Is the CCSD density matrix that of any state? BeF₂ with Be–F at 2.8 Å, (16e, 12o)

The model geometry is linear, with these bond lengths in Å: each Be–F 1.39. From there Be–F1 and Be–F2 are set to 2.8 Å, the pieces moving rigidly. H is the Coulomb Hamiltonian of 16 electrons in the 12 natural orbitals of a ¹Ag CASSCF/STO-3G solution, with 3 inner orbitals (2 ag, 1 b₁u) kept full. This finite model is defined by its integrals in double precision, and its lower bounds say nothing about the continuum.

Orbitals (D2h labels; main atomic weights):
1 (b₁u), 2 (ag): mainly s (σ); F 2s 100%
3 (b₂g), 4 (b₃g), 5 (b₂u), 6 (b₃u): nonbonding π; F 2p 100%
7 (ag): Be 2sσ
8 (b₁u): nonbonding σ; F 2p 100%
9 (ag): σ*(Be–F); F 2p 96%
10 (b₁u): Be 2pσ
11 (b₂u), 12 (b₃u): Be 2pπ

The determinant Φ with occupations |222222220000⟩ lies at −209.9235 hartree. E is H's lowest singlet eigenvalue, in millihartree (mEh) from there, and −E will be called the correlation energy. Which positivity conditions do the CCSD moments break, and does that take the CCSD energy below E?

Energy bounds are rounded outwards (lower ones down, upper ones up), and the Hartree–Fock, MP2, CCSD and CCSD(T) energies towards E. The bounds' gaps, and the percentages that follow, come from the printed numbers.

⟨H⟩ is linear in the one- and two-electron density matrices (the moments), so its minimum under conditions that every state obeys is a lower bound, here certified in interval arithmetic. The minimizing moments are called the optimum. With annihilators a, occupations n = a†a and their total N, ⟨B†B⟩ ≥ 0 for any linear combination B of monomials aa (D), a†a† (Q) or a†a (G). For aaa (T1) or a†aa (T2), the three-electron terms cancel in ⟨B†B + BB†⟩ ≥ 0. The moments are spin-invariant, and obey the sum rules ⟨X(N − 16)⟩ = ⟨XS_z⟩ = 0 for X = 1 or a†a.

Full CI (9,189 ¹Ag functions) gives a state Ψ with the leading weights |222222220000⟩ 0.462, |222222202000⟩ 0.411, |222222020020⟩ 0.017, |222222020002⟩ 0.017, |222222111100⟩ 0.016, |222222020200⟩ 0.016. Another singlet lies at most about 0.035 mEh higher, so an optimum may resemble a mixture of states more than Ψ. Ψ proves E ≤ −454.763 and is numerically exact, so a lower bound's gap to that is its own slack. MP2, CCSD (iterated from the CISD amplitudes) and CCSD(T) are floating-point values for the same H, on the restricted Hartree–Fock solution that Φ relaxes to. Its HOMO–LUMO gap is 0.23 hartree. In mEh from Φ, it lies at −82.335, MP2 at −300.650, CCSD at −453.061 and CCSD(T) at −478.455.

The CCSD moments are symmetrized matrix elements between its left (Λ) and right states. They obey the sum rules and give its energy, but since the two states differ, squares need not be positive. Like the optima, they are uncertified. In this selection, n with no arrow counts both spins, and S is an orbital's spin.
rounded mean of | Ψ | CCSD | DQG+T1+T2 | DQG
n₁, n₂ | 2.000 | 2.000 | 2.000 | 2.000
n₃, n₄ | 1.995 | 2.000 | 1.757 | 1.791
n₅, n₆ | 1.994 | 2.000 | 1.758 | 1.796
n₇ | 1.788 | 1.821 | 1.792 | 1.788
n₈ | 1.065 | 1.032 | 1.514 | 1.458
n₉ | 0.954 | 0.961 | 1.447 | 1.338
n₁₀ | 0.077 | 0.145 | 0.071 | 0.088
n₁₁, n₁₂ | 0.069 | 0.020 | 0.073 | 0.077
a†₉↑a†₉↓a₈↓a₈↑ | −0.482 | −0.511 | −0.243 | −0.230
a†₁₁↑a†₁₁↓a₇↓a₇↑ | −0.169 | −0.089 | −0.171 | −0.176
a†₁₀↑a†₁₀↓a₇↓a₇↑ | −0.160 | −0.276 | −0.156 | −0.168
S₇·S₉ | −0.013 | 0.006 | −0.011 | −0.015
S₈·S₁₀ | −0.010 | 0.002 | −0.006 | −0.007

An eigenvalue is the least value of a condition's mean square over B with coefficients of norm 1. For the CCSD moments:
condition | eigenvalue | its operator B
D | −0.043 | 0.50 a₁₀↓a₈↑ − 0.50 a₁₀↑a₈↓ − 0.49 a₁₀↓a₁₀↑ + 0.31 a₈↓a₈↑ + 0.29 a₉↓a₉↑ + …
Q | −0.038 | 0.48 a†₇↑a†₉↓ − 0.48 a†₇↓a†₉↑ + 0.45 a†₇↑a†₇↓ − 0.38 a†₉↑a†₉↓ − 0.34 a†₈↑a†₈↓ + …
G | −0.054 | 0.51 a†₇↑a₉↑ + 0.51 a†₇↓a₉↓ + 0.43 a†₈↑a₁₀↑ + 0.43 a†₈↓a₁₀↓ − 0.15 a†₁₀↑a₈↑ + …
T1 | −0.073 | 0.52 a₁₀↑a₈↓a₇↑ − 0.41 a₁₀↓a₈↑a₇↑ + 0.37 a₁₀↓a₉↑a₈↑ − 0.33 a₉↓a₉↑a₇↑ − 0.33 a₉↑a₈↓a₈↑ + …
T2 | −0.12 | 0.51 a†₇↓a₉↓a₇↑ + 0.34 n₇↓a₉↑ − 0.32 n₉↓a₉↑ − 0.25 a†₇↓a₉↓a₉↑ − 0.23 a†₉↓a₉↑a₇↓ + …

CCSD violates D, for example on orbitals 8 [nonbonding σ] and 9 [σ*(Be–F)]. Take B₁ = a₈↓a₈↑ and B₂ = a₉↓a₉↑.
rounded mean of | Ψ | CCSD
B₁†B₁ = n₈↑n₈↓ | 0.524 | 0.514
B₂†B₂ = n₉↑n₉↓ | 0.466 | 0.482
B₁†B₂ = a†₈↑a†₈↓a₉↓a₉↑ | −0.482 | −0.511
In the last column the cross term's size exceeds the Cauchy–Schwarz limit √(0.514×0.482) = 0.498. For B = B₁ + B₂, ⟨B†B⟩ = 0.514 + 0.482 − 2×0.511 = −0.026, against 0.026 in Ψ.

CCSD violates Q, for example on orbitals 8 [nonbonding σ] and 9 [σ*(Be–F)]. Take B₁ = a†₉↑a†₉↓ and B₂ = a†₈↑a†₈↓.
rounded mean of | Ψ | CCSD
B₁†B₁ = (1−n₉↑)(1−n₉↓) = 1 − n₉↑ − n₉↓ + n₉↑n₉↓ | 0.512 | 0.520
B₂†B₂ = (1−n₈↑)(1−n₈↓) = 1 − n₈↑ − n₈↓ + n₈↑n₈↓ | 0.458 | 0.482
B₁†B₂ = a₉↓a₉↑a†₈↑a†₈↓ = a†₈↑a†₈↓a₉↓a₉↑ | −0.482 | −0.511
In the last column the cross term's size exceeds the Cauchy–Schwarz limit √(0.520×0.482) = 0.501. For B = B₁ + B₂, ⟨B†B⟩ = 0.520 + 0.482 − 2×0.511 = −0.020, against 0.006 in Ψ.

CCSD violates G, for example on orbitals 7 [Be 2sσ] and 9 [σ*(Be–F)]. Take B₁ = a†₇↑a₉↓ and B₂ = a†₇↑a₇↓.
rounded mean of | Ψ | CCSD
B₁†B₁ = (1−n₇↑)n₉↓ = n₉↓ − n₇↑n₉↓ | 0.047 | 0.021
B₂†B₂ = (1−n₇↑)n₇↓ = n₇↓ − n₇↑n₇↓ | 0.011 | −0.001
B₁†B₂ = (1 − n₇↑)a†₉↓a₇↓ | 0.012 | 0.027
The last column's −0.001 for B₂ is already impossible, and the cross term makes it worse. For B = B₁ − B₂, ⟨B†B⟩ = 0.021 − 0.001 − 2×0.027 = −0.034, against 0.034 in Ψ.

CCSD violates T1, for example on orbitals 7 [Be 2sσ], 8 [nonbonding σ], 9 [σ*(Be–F)] and 10 [Be 2pσ]. Take B₁ = a₁₀↑a₈↓a₈↑ and B₂ = a₉↑a₈↑a₇↓ (braces are anticommutators).
rounded mean of | Ψ | CCSD
{B₁†, B₁} = n₈↑n₈↓n₁₀↑ + (1−n₈↑)(1−n₈↓)(1−n₁₀↑) = 1 − n₈↑ − n₈↓ − n₁₀↑ + n₈↑n₈↓ + n₈↑n₁₀↑ + n₈↓n₁₀↑ | 0.460 | 0.514
{B₂†, B₂} = n₇↓n₈↑n₉↑ + (1−n₇↓)(1−n₈↑)(1−n₉↑) | 0.022 | 0.003
{B₁†, B₂} = −[n₈↑ + (1−n₈↑)]a†₈↓a†₁₀↑a₉↑a₇↓ = −a†₈↓a†₁₀↑a₉↑a₇↓ | −0.056 | −0.123
In the last column the cross term's size exceeds the Cauchy–Schwarz limit √(0.514×0.003) = 0.039. For B = B₁ + 3B₂, ⟨B†B + BB†⟩ = 0.514 + 9×0.003 − 6×0.123 = −0.197, against 0.322 in Ψ.

CCSD violates T2, for example on orbitals 7 [Be 2sσ], 8 [nonbonding σ], 9 [σ*(Be–F)] and 10 [Be 2pσ]. Take B₁ = a†₇↓a₁₀↓a₈↑ and B₂ = a†₇↓a₉↓a₇↑.
rounded mean of | Ψ | CCSD
{B₁†, B₁} = (1−n₇↓)n₈↑n₁₀↓ + n₇↓(1−n₈↑)(1−n₁₀↓) = n₇↓ − n₇↓n₈↑ − n₇↓n₁₀↓ + n₈↑n₁₀↓ | 0.433 | 0.511
{B₂†, B₂} = n₇↑(1−n₇↓)n₉↓ + (1−n₇↑)n₇↓(1−n₉↓) | 0.020 | −0.005
{B₁†, B₂} = [(1−n₇↓) + n₇↓]a†₈↑a†₁₀↓a₉↓a₇↑ = a†₈↑a†₁₀↓a₉↓a₇↑ | 0.056 | 0.123
The last column's −0.005 for B₂ is already impossible, and the cross term makes it worse. For B = B₁ − 3B₂, ⟨B†B + BB†⟩ = 0.511 − 9×0.005 − 6×0.123 = −0.272, against 0.277 in Ψ.

The lower bounds L are:
conditions | L | gap over −E | seconds
DQ | −1822.976 | 301% | 0.3
DQG | −459.465 | 1.0% | 0.4
DQG+T1 | −459.149 | 0.96% | 1.4
DQG+T1+T2 | −455.121 | 0.079% | 15
Each comes with an identity ⟨H⟩ − L = a sum of squares, which holds for any moments that obey the sum rules. Split by condition, the certificates found give, in mEh:
certificate | moments | D | Q | G | T1 | T2 | rounding | ⟨H⟩ − L
DQ | Ψ | 26.214 | 1341.997 | – | – | – | 0.002 | 1368.213
DQ | CCSD | 28.635 | 1341.280 | – | – | – | 0.000 | 1369.915
DQG | Ψ | 0.177 | 1.028 | 3.497 | – | – | 0.000 | 4.702
DQG | CCSD | 1.847 | −0.201 | 4.760 | – | – | −0.002 | 6.404
DQG+T1 | Ψ | 0.004 | 0.631 | 2.623 | 1.127 | – | 0.001 | 4.386
DQG+T1 | CCSD | 0.003 | −0.467 | 3.358 | 3.194 | – | 0.000 | 6.088
DQG+T1+T2 | Ψ | 0.006 | 0.017 | 0.005 | 0.000 | 0.329 | 0.001 | 0.358
DQG+T1+T2 | CCSD | 2.917 | −0.367 | 0.039 | 0.000 | −0.529 | 0.000 | 2.060

CCSD is at least 1.702 mEh above E (about 0.37% of −E), although no state has its moments. DQG already shows that CCSD(T) is below E, and DQG+T1+T2 puts it at least 23.334 mEh below (about 5.1% of −E). MP2 is at least 154.113 mEh above E (about 34% of −E).